Quantum Max Cut on a graph with 7 vertices and 15 edges

On 7 qubits, hᵢⱼ = (1 − SWAPᵢⱼ)/2 projects on a singlet. Bound the top eigenvalue λ of Σ hᵢⱼ over the 15 edges 1–2, 1–4, 1–7, 2–3, 2–5, 2–6, 3–4, 3–5, 3–6, 3–7, 4–5, 4–6, 5–6, 5–7, 6–7.

Bounds are rounded outwards (lower ones down, upper ones up). Percentages come from the printed bounds, and the share of λ that the matching achieves is rounded down.

Any state's score bounds λ from below. A maximum cut, {1,3,5,6} | {2,4,7}, misses 3–5, 3–6, 5–6, and scores 12/2 as a product state. Singlets on the matching 1–7, 2–6, 3–5 leave 1/4 on the other edges, and score 3 + 12/4 = 6.

From above, a star of d edges has Σh ≤ (d+1)/2, so the positive parts of 2⟨h⟩ − 1 form a fractional matching. Its dual, yᵢ + yⱼ ≥ 1 with y = 1/2 on every vertex, gives λ ≤ (15 + 3.5)/2 = 9.25.

Squares of Hermitian operators are nonnegative, and expand by h² = h and {hᵢⱼ, hᵢₖ} = (hᵢⱼ + hᵢₖ − hⱼₖ)/2. Images are under the 36 symmetries generated by (5 6), (4 7), (3 5) and (2 4).
  (2 − (h₁₂ + h₁₄ + h₁₇))² = 4 − 2(h₁₂ + h₁₄ + h₁₇) − 0.5(h₂₄ + h₂₇ + h₄₇), weight 60
  (7 − 3(h₁₂ + h₂₃ + h₂₅ + h₂₆))² = 49 − 19.5(h₁₂ + h₂₃ + h₂₅ + h₂₆) − 4.5(h₁₃ + h₁₅ + h₁₆ + h₃₅ + h₃₆ + h₅₆), weight 8, 3 images
  (9 − 4(h₂₃ + h₃₄ + h₃₇) − 5(h₃₅ + h₃₆))² = 81 − 20(h₂₃ + h₃₄ + h₃₇) − 22.5(h₃₅ + h₃₆) − 8(h₂₄ + h₂₇ + h₄₇) − 10(h₂₅ + h₂₆ + h₄₅ + h₄₆ + h₅₇ + h₆₇) − 12.5h₅₆, weight 3, 3 images
The weighted sum is ≥ 0, with constant 60×4 + 3×8×49 + 3×3×81 = 2145. Dropping non-edges, each coefficient of −h should reach 276:
  1–2, 1–4, 1–7: 60×2 + 8×19.5 = 276
  9 edges like 2–3: 8×19.5 + 3×20 + 2×3×10 = 276
  3–5, 3–6, 5–6: 3×8×4.5 + 2×3×22.5 + 3×12.5 = 280.5
So λ ≤ 2145/276 < 7.7718.

Diagonalization certifies 7.49999 ≤ λ ≤ 7.50001. Measured from the lower end, the stars are 23% off and these squares 3.6%. At level k of a hierarchy, a semidefinite program finds the best sum of squares of degree-k polynomials in Paulis or swaps:
  Pauli level 1 (5 moments): λ ≤ 10.5001, 40% off
  swap level 1 (15 moments): λ ≤ 7.5573, 0.76% off
  Pauli level 2 (15 moments): λ ≤ 7.5310, 0.41% off
  swap level 2 (23 moments, 0.1 s): λ ≤ 7.50001, <0.001% off

Uncertified ⟨h⟩ at swap level 1 (in brackets, the top eigenstate), for one edge of each symmetry class: 0.65 (0.62) on 1–2, 0.58 (0.62) on 2–3, 0.12 (0.00) on 3–5. The relaxation puts 7.660 on the 21 pairs within {1…7}, where a total spin ≥ 1/2 allows (7 − 1)(7 + 3)/8 = 7.5. That constraint alone gives 7.50001, closing over 99% of the gap.

Total spin 7/2 scores 0. For each lower total spin S, the top eigenvalue, and its bound from swap level 1 with ⟨hS²⟩ = S(S+1)⟨h⟩ imposed:
  S = 5/2, irrep [6,1], dimension 7 − 1 = 6: 3.5; bound 3.501
  S = 3/2, irrep [5,2], dimension 21 − 7 = 14: 6; bound 6.001
  S = 1/2, irrep [4,3], dimension 35 − 21 = 14: 7.5; bound 7.501
Only S = 1/2 has a bound reaching λ.

By the printed squares alone, the matching achieves 6/7.7718 ≥ 77.2% of λ.